A sum of squares for spinless fermions on two squares that share a corner

The c are fermion operators, and n = c†c. There are N particles. Enclose the lowest eigenvalue E₀ of
  (a) H = −2n₁n₂ − 2n₁n₃ − 2n₂n₄ − 2n₃n₄ − 2n₄n₅ − 2n₄n₆ − 2n₅n₇ − 2n₆n₇ − (c†₁c₂ + c†₁c₃ + c†₂c₄ + c†₃c₄ + c†₄c₅ + c†₄c₆ + c†₅c₇ + c†₆c₇ + h.c.); N = 4
  (b) H = n₁n₂ + n₁n₃ + n₂n₄ + n₃n₄ + n₄n₅ + n₄n₆ + n₅n₇ + n₆n₇ − (c†₁c₂ + c†₁c₃ + 2c†₂c₄ + 2c†₃c₄ + 2c†₄c₅ + 2c†₄c₆ + c†₅c₇ + c†₆c₇ + h.c.); N = 2

Bounds are rounded outwards (lower ones down, upper ones up). Unless stated otherwise, percentages come from the rounded numbers as printed.

(a) The aim is to write the energy as a constant plus squares A†A, whose means cannot be negative. H is unchanged by complex conjugation and the site permutations (1 7)(2 5 3 6) and (2 3). Average the ground state over the group that these generate, and write ≃ between operators that then have equal means. Then H ≃ −8c†₁c₂ − 8c†₂c₄ − 8n₁n₂ − 8n₂n₄. Take
  A₁ = 9n₁c†₃ + 8n₃c†₁
    A₁†A₁ = 81n₁ + 64n₃ − 145n₁n₃ − (72c†₁c₃ + h.c.) ≃ 81n₁ + 64n₂ − 144c†₁c₂ − 145n₁n₂
  A₂ = c†₆ − n₄c†₆
    A₂†A₂ = 1 − n₄ − n₆ + n₄n₆ ≃ 1 − n₂ − n₄ + n₂n₄
  A₃ = 3n₃c†₄ + 2n₄c†₃
    A₃†A₃ = 9n₃ + 4n₄ − 13n₃n₄ − (6c†₃c₄ + h.c.) ≃ 9n₂ + 4n₄ − 12c†₂c₄ − 13n₂n₄
  (Σn − 4) ≃ −4 + 2n₁ + 4n₂ + n₄, whose mean is 0
Let W = 2A₁†A₁ + 12A₂†A₂ + 23A₃†A₃ − 81(Σn − 4), and compare it with the energy term by term:
operator | coefficient in W | in 36H
c†₁c₂ | 2·(−144) = −288 | −288
c†₂c₄ | 23·(−12) = −276 | −288
n₁n₂ | 2·(−145) = −290 | −288
n₂n₄ | 12 + 23·(−13) = −287 | −288
n₂ | 2·64 + 12·(−1) + 23·9 − 81·4 = −1 | 0
n₁ | 2·81 − 81·2 = 0 | 0
n₄ | 12·(−1) + 23·4 − 81 = −1 | 0
1 | 12 − 81·(−4) = 336 | 0
So 36H ≃ W − 336 + n₂ + n₄ − 12c†₂c₄ + 2n₁n₂ − n₂n₄. As ⟨W⟩ ≥ 0 and products of n's have means in [0, 1] and the other terms in [−½, ½], E₀ ≥ (−336 − 6 − 1)/36 = −343/36 ≥ −9.5278.

For an upper bound, fill the orthogonal orbitals (0, 0, 0, 1, 1, 1, 1), (0, 0, 0, 0, −1, 1, 0), (0, 0, 0, −1, 0, 0, 1) and (2, 3, 3, 2, −2, −2, 2). Then γᵢⱼ = ⟨c†ᵢcⱼ⟩ is the sum of vᵢvⱼ/|v|² over the orbitals v, so γ₁₁ = 2/19, γ₂₂ = γ₃₃ = 9/38, γ₄₄ = γ₅₅ = γ₆₆ = γ₇₇ = 65/76, γ₁₂ = γ₁₃ = γ₂₄ = γ₃₄ = 3/19, γ₄₅ = γ₄₆ = γ₅₇ = γ₆₇ = 11/76. By Wick's theorem, ⟨nᵢnⱼ⟩ = γᵢᵢγⱼⱼ − γᵢⱼ², so ⟨n₁n₂⟩ = ⟨n₁n₃⟩ = 0, ⟨n₂n₄⟩ = ⟨n₃n₄⟩ = 27/152, ⟨n₄n₅⟩ = ⟨n₄n₆⟩ = ⟨n₅n₇⟩ = ⟨n₆n₇⟩ = 27/38. This gives −8·(3/19) − 8·(11/76) = −46/19 from the hopping and −4·(27/152) − 8·(27/38) = −243/38 from the interaction. So ⟨H⟩ = −335/38 ≤ −8.8157.

Hence −9.5278 ≤ E₀ ≤ −8.8157, a gap of 29% of the energy that the trial state gains by hopping (2.421). Numerically (uncertified) E₀ ≈ −8.8765, so the lower bound has 91% of the slack. Of the unrounded lower bound's slack in the ground state, in shares rounded to add up, the squares in turn hold 5%, 3%, 64%, and the leftover terms 28%.

(b) Average as before. Then H ≃ −8c†₁c₂ − 16c†₂c₄ + 4n₁n₂ + 4n₂n₄. Take
  A₁ = c₁ + 2c₃ − 8c₄ + 7c₅ + 6c₆ − 5c₇
    A₁†A₁ = n₁ + 4n₃ + 64n₄ + 49n₅ + 36n₆ + 25n₇ + (2c†₁c₃ − 8c†₁c₄ + 7c†₁c₅ + 6c†₁c₆ − 5c†₁c₇ − 16c†₃c₄ + 14c†₃c₅ + 12c†₃c₆ − 10c†₃c₇ − 56c†₄c₅ − 48c†₄c₆ + 40c†₄c₇ + 42c†₅c₆ − 35c†₅c₇ − 30c†₆c₇ + h.c.) ≃ 26n₁ + 89n₂ + 64n₄ − 126c†₁c₂ + 64c†₁c₄ + 6c†₁c₅ − 10c†₁c₇ + 84c†₂c₃ − 240c†₂c₄ + 52c†₂c₅
  A₂ = c†₂ + c†₃ + 8c†₄ + 6c†₅ + 7c†₆ + 4c†₇
    A₂†A₂ = 167 − n₂ − n₃ − 64n₄ − 36n₅ − 49n₆ − 16n₇ − (c†₂c₃ + 8c†₂c₄ + 6c†₂c₅ + 7c†₂c₆ + 4c†₂c₇ + 8c†₃c₄ + 6c†₃c₅ + 7c†₃c₆ + 4c†₃c₇ + 48c†₄c₅ + 56c†₄c₆ + 32c†₄c₇ + 42c†₅c₆ + 24c†₅c₇ + 28c†₆c₇ + h.c.) ≃ 167 − 16n₁ − 87n₂ − 64n₄ − 104c†₁c₂ − 64c†₁c₄ − 16c†₁c₅ − 86c†₂c₃ − 240c†₂c₄ − 52c†₂c₅
  (Σn − 2) ≃ −2 + 2n₁ + 4n₂ + n₄, whose mean is 0
Let W = A₁†A₁ + A₂†A₂ − 5(Σn − 2):
operator | in W | in 30H
c†₁c₂ | −126 − 104 = −230 | −240
c†₂c₄ | −240 − 240 = −480 | −480
n₁n₂ | 0 | 120
n₂n₄ | 0 | 120
n₁ | 26 − 16 − 5·2 = 0 | 0
c†₁c₄ | 64 − 64 = 0 | 0
c†₁c₅ | 6 − 16 = −10 | 0
c†₁c₇ | −10 | 0
n₂ | 89 − 87 − 5·4 = −18 | 0
c†₂c₅ | 52 − 52 = 0 | 0
n₄ | 64 − 64 − 5 = −5 | 0
c†₂c₃ | 84 − 86 = −2 | 0
1 | 167 − 5·(−2) = 177 | 0
So 30H ≃ W − 177 + 18n₂ + 5n₄ − 10c†₁c₂ + 10c†₁c₅ + 10c†₁c₇ + 2c†₂c₃ + 120n₁n₂ + 120n₂n₄. Thus E₀ ≥ (−177 − 5 − 5 − 5 − 1)/30 = −193/30 ≥ −6.4334.

For an upper bound, fill the orthogonal orbitals (2, 2, 2, 2, 0, 0, −1) and (−1, 0, 0, 2, 2, 2, 2). Then γ₁₁ = γ₇₇ = 5/17, γ₂₂ = γ₃₃ = γ₅₅ = γ₆₆ = γ₁₂ = γ₁₃ = γ₂₄ = γ₃₄ = γ₄₅ = γ₄₆ = γ₅₇ = γ₆₇ = 4/17, γ₄₄ = 8/17. By Wick's theorem, ⟨n₁n₂⟩ = ⟨n₁n₃⟩ = ⟨n₅n₇⟩ = ⟨n₆n₇⟩ = 4/289, ⟨n₂n₄⟩ = ⟨n₃n₄⟩ = ⟨n₄n₅⟩ = ⟨n₄n₆⟩ = 16/289. This gives −24·(4/17) = −96/17 from the hopping and 4·(4/289) + 4·(16/289) = 80/289 from the interaction. So ⟨H⟩ = −1552/289 ≤ −5.3702.

Hence −6.4334 ≤ E₀ ≤ −5.3702, a gap of 19% of the energy that the trial state gains by hopping (5.647). Numerically E₀ ≈ −5.4084, so the lower bound has 96% of the slack. The squares hold 3%, 20%, and the leftover terms 77%.